Sobolev's inequality for an ellipsoidal well

A particle in three dimensions has H = −∇² − λv (ħ²/2m = 1), with v = e^(−s) and s² = x² + xy + y² + 4z². Enclose the coupling λ* above which it binds.

Bounds are rounded outwards (lower ones down, upper ones up). Their gap and ratio come from the rounded numbers as printed.

Sobolev's inequality ∫|∇ψ|² ≥ 3(π/2)^(4/3)‖ψ‖₆² and Hölder's exclude binding while λ(∫v^(3/2))^(2/3) ≤ 3(π/2)^(4/3). The form s² has the matrix [[1, 1/2, 0], [1/2, 1, 0], [0, 0, 4]], with determinant 3 and trace 6. As ∫s²v^(3/2) ds = 16/27, ∫v^(3/2) = 4π·(16/27)/√3 = 64√3·π/81, and λ* ≥ 3(2187π²/65536)^(1/3) > 2.07.

For a trial function f(s), cut off far out, |∇s|² averages to a third of the trace. Here f = (1 − e^(−2s/3))/s has ∫s²f′² ds = 1/3 and ∫s²vf² ds = 8/35, so λ* ≤ 2·(1/3)/(8/35) = 35/12 < 2.92.

So 2.07 ≤ λ* ≤ 2.92, a gap of 29% of the upper bound. The bounds' ratio is 1.41, of which a factor 1.39 is the arithmetic over the geometric mean of the matrix's eigenvalues.